Periodic minorants for the fluxonium potential 0.25φ² − 4 cos φ − 2 cos 2φ

A Josephson junction shunted by an inductor, at zero flux, has H = 4n² + V in units of its charging energy, with V = 0.25φ² − 4 cos φ − 2 cos 2φ. Here n = −i d/dφ, and φ runs over the whole line. Bound the two lowest levels, E₀ and E₁.

Bounds, including those on π² and E₁ − E₀, are rounded outwards (lower ones down, upper ones up). Gaps come from the printed numbers.

Replacing the cosines by −6 leaves an oscillator of frequency 2, so E₀ ≥ −5.00 and E₁ ≥ −3.00. To do better, take a whole number M, put z = cos(φ/M), and keep the first J of the positive terms in φ² = M²[2(1 − z) + (1/3)(1 − z)² + (4/45)(1 − z)³ + …], for |φ| ≤ πM. Neumann cuts at ±πM only lower the levels, so in each parity the lesser of the inner level and the least V outside is a lower bound. With M = 3, V > 16.05 outside, as π² > 9.8, and J = 1 gives V ≥ −64z⁶ + 96z⁴ − 16z³ − 36z² + 7.5z + 6.5 inside. The inner problem's lowest even and odd states ψ have the sign of a factor G, so μₜ = ∫zᵗGψ dφ are moments of a positive measure (Handy and Bessis). Write (H − E)Gh(z) = GR, with primes for d/dz. Then ∫GRψ dφ = 0 is their recursion.
For E₀, with G = 1 and μ₀ = 1:
  R = ((4/9)z² − 4/9)h″ + (4/9)zh′ + (−64z⁶ + 96z⁴ − 16z³ − 36z² + 7.5z + 6.5 − E)h
  −64μₜ₊₆ + 96μₜ₊₄ − 16μₜ₊₃ − 36μₜ₊₂ + 7.5μₜ₊₁ + [(1/18)(8t² + 117) − E]μₜ − (4/9)t(t − 1)μₜ₋₂ = 0
  μ₆ = (13 − 2E + 15μ₁ − 72μ₂ − 32μ₃ + 192μ₄)/128
  μ₇ = (125μ₁ − 18Eμ₁ + 135μ₂ − 648μ₃ − 288μ₄ + 1728μ₅)/1152
  μ₈ = (319 − 54E + 405μ₁ − 1646μ₂ − 36Eμ₂ − 594μ₃ + 3888μ₄ − 576μ₅)/2304
At E = −3.4,
  h = z⁴ − z³ − 0.2z + 0.333
  h′ = 4z³ − 3z² − 0.2
  h″ = 12z² − 6z
  R = −64z¹⁰ + 64z⁹ + 96z⁸ − 99.2z⁷ − 41.312z⁶ + 24.3z⁵ + (50264/1125)z⁴ − 12.028z³ − (7058/375)z² + (11143/3600)z + 3.2967
R is positive for −1 < z < 1. As h > 0 too, the local energy E + R/h exceeds E, and E₀ > −3.4 (Barta).
For E₁, with G = sin(φ/6) and μ₀ = 1:
  R = ((4/9)z² − 4/9)h″ + ((8/9)z + 4/9)h′ + (−64z⁶ + 96z⁴ − 16z³ − 36z² + 7.5z + 119/18 − E)h
  −64μₜ₊₆ + 96μₜ₊₄ − 16μₜ₊₃ − 36μₜ₊₂ + 7.5μₜ₊₁ + [(1/18)(8t² + 8t + 119) − E]μₜ + (4/9)tμₜ₋₁ − (4/9)t(t − 1)μₜ₋₂ = 0
  μ₆ = (119 − 18E + 135μ₁ − 648μ₂ − 288μ₃ + 1728μ₄)/1152
  μ₇ = (8 + 135μ₁ − 18Eμ₁ + 135μ₂ − 648μ₃ − 288μ₄ + 1728μ₅)/1152
  μ₈ = (325 − 54E + 437μ₁ − 1610μ₂ − 36Eμ₂ − 594μ₃ + 3888μ₄ − 576μ₅)/2304
At E = 2.7,
  h = z⁸ + 10z⁷ + 7z⁶ − 14z⁵ − 8z⁴ + 10z³ + 2.5z² − 2.25z + 1.6
  h′ = 8z⁷ + 70z⁶ + 42z⁵ − 70z⁴ − 32z³ + 30z² + 5z − 2.25
  h″ = 56z⁶ + 420z⁵ + 210z⁴ − 280z³ − 96z² + 60z + 5
  R = −64z¹⁴ − 640z¹³ − 352z¹² + 1840z¹¹ + 988z¹⁰ − 2448.5z⁹ − (38029/45)z⁸ + (37441/18)z⁷ + (4873/15)z⁶ − (48844/45)z⁵ − (2351/45)z⁴ + (16609/60)z³ − (731/360)z² − (1046/45)z + 683/225
R is positive for −1 < z < 1, with minimum 0.015 at z ≈ 0.751. Also h > 0, so E₁ > 2.7.

The table has the best bounds found for other M and J too, each with an exactly checked h. Diagonalization guides the choice of M, E and the highest moment, and the times leave out the lower orders run first. The gap is from E₀'s lower bound to its best upper bound, which is given below, relative to E₁ − E₀ ≈ 6.11.

M | J | highest moment in either parity | E₀ ≥ | E₁ ≥ | gap | seconds
3 | 1 | 32 | −1.7986 | 4.10 | 5.5×10⁻⁴ | 0.9
3 | 2 | 32 | −1.79546 | 4.288 | 3.7×10⁻⁵ | 1
4 | 1 | 40 | −1.7972 | 4.246 | 3.2×10⁻⁴ | 2
4 | 3 | 40 | −1.7952381 | 4.3091 | 9.6×10⁻⁷ | 2
5 | 4 | 56 | −1.79523298 | 4.310387 | 1.2×10⁻⁷ | 6
6 | 8 | 64 | −1.79523277 | 4.31045911 | 8.7×10⁻⁸ | 13

For M = 4 and J = 3 the potential is (−11520z⁸ + 23040z⁶ − 15840z⁴ − 16z³ + 4428z² − 528z + 166)/45. Moments up to z⁸, z¹², z¹⁶, z²⁰, z²⁴, z³² and z⁴⁰ give E₀ ≥ −6.1, −3.2, −2.19, −1.868, −1.8049, −1.795332 and −1.7952381.

From above, a Gaussian of variance v, and φ times it, have the energies
  1/v + 0.25v − 4 exp(−0.5v) − 2 exp(−2v)
  3/v + 0.75v − 4(1 − v) exp(−0.5v) − 2(1 − 4v) exp(−2v)

oscillator states of each parity | v | E₀ ≤ | E₁ ≤
1 | 0.6 | −1.748 | 5.11
4 | 0.6 | −1.79432 | 4.374
12 | 0.6 | −1.79523221 | 4.31071
45 | 0.8 | −1.79523224 | 4.31045929

So the best bounds put the transition energy E₁ − E₀ in [6.10569135, 6.10569206].